Frustrating spins 1 on a butterfly with four outer sites

All 8 sites have spin s = 1. H = Σ J Sᵢ·Sⱼ over 13 bonds:
J = 4 on 3–5, 3–7, 4–6, 4–8
J = 3 on 1–3, 1–4, 2–3, 2–4
J = x on 1–2, 1–5, 1–6, 2–7, 2–8
As x rises from 0, bound the first point x* at which the ground state's total spin changes.

Bounds are rounded outwards (lower ones down, upper ones up), and the intercepts and slopes of the states' lines are rounded up. Percentages come from the printed bounds.

Write H = A + xB. For x ≤ 0, Lieb–Mattis applies to the sublattices {1,2,5,6,7,8} and {3,4}, of spins 6×1 = 6 and 2×1 = 2, so S = 4. Let E be the lowest energy with S = 4, and F that of the other 8 sectors. Certified diagonalization (<0.1 s) gives, at x = 0:
S | multiplets | energy ≥ | slope ⟨B⟩ ≤
0 | 91 | −25.070 | −0.095
1 | 232 | −28.240 | 1.349
2 | 280 | −30.784 | 2.589
3 | 238 | −32.947 | 3.737
4 | 154 | −34.903 | 4.859
5 | 76 | −22.358 | 4.901
6 | 28 | −7.909 | 4.905
7 | 7 | 9.071 | 4.944
The one sector left out has energy ≥ 27.999.

Split B into solvable pieces, with S(…) summing spins:
  0.5 S₁·S(2,5,6) ≥ −0.5×1×(3 + 1) = −2; likewise S₂·S(1,7,8)
  0.5 S₁·S(5,6) ≥ −0.5×1×(2 + 1) = −1.5; likewise S₂·S(7,8)
Pairs in several pieces get their full J: 2×0.5 = 1 on 1–2, 1–5 (and pairs equivalent by symmetry). So B ≥ −2×2 − 2×1.5 = −7. By Weyl, F ≥ −32.947 − 7x while E's state at x = 0 gives E ≤ −34.902 + 4.859x, so x* ≥ 1.955/11.859 ≥ 0.164.

E and F are concave, so they lie above their chords and below their states' lines ⟨A⟩ + x⟨B⟩. The spin holds while one of E's lines is under F's chords, and has changed once one of F's lines is under E's chords. A coarse scan first finds the spin changed at x = 1.5, so start there.
x = 1.5: E ≥ −27.641 with line −34.87 + 4.82x, and F ≥ −28.965 (S = 3) with line −29.496 + 0.355x.
  −34.87 + 4.82x minus F's chord is −1.923 at 0 and 1.325 at 1.5, so x* ≥ 1.5×1.923/3.248 ≥ 0.88.
  −29.496 + 0.355x minus E's chord is 5.407 at 0 and −1.3225 at 1.5, so x* ≤ 1.5×5.407/6.7295 ≤ 1.21.
x = 1: E ≥ −30.055 with line −34.889 + 4.835x, and F ≥ −29.233 (S = 3) with line −32.921 + 3.69x.
  [0, 1] is safe: at worst, at 1, −30.054 < −29.233.
  −34.889 + 4.835x minus F's chord is −0.821 at 1 and 1.3285 at 1.5, so x* ≥ 1 + 0.5×0.821/2.1495 ≥ 1.190.
  −29.496 + 0.355x minus E's chord is 0.914 at 1 and −1.3225 at 1.5, so x* ≤ 1 + 0.5×0.914/2.2365 ≤ 1.205.
x = 1.21: E ≥ −29.0401 with line −34.8829 + 4.8289x, and F ≥ −29.0711 (S = 3) with line −29.5384 + 0.3863x.
  −34.8829 + 4.8289x minus F's chord is −0.821 at 1 and 0.031169 at 1.21, so x* ≥ 1 + 0.21×0.821/0.852169 ≥ 1.2023.
  −29.5384 + 0.3863x minus E's chord is 0.9029 at 1 and −0.030877 at 1.21, so x* ≤ 1 + 0.21×0.9029/0.933777 ≤ 1.2031.

So 1.2023 ≤ x* ≤ 1.2031. The width is 0.067% of the lower end, and Weyl's bound reached 14% of that end. To first order in x, S = 3 would cross at (−32.947 + 34.903)/(4.859 − 3.737) ≈ 1.74. Classical spins start to cant near 1.23. Further diagonalization finds a ground state with S = 3 at x = 1.21 and 1.5; S = 0 at x = 3, 4.5, 6, 9, 15 and 30.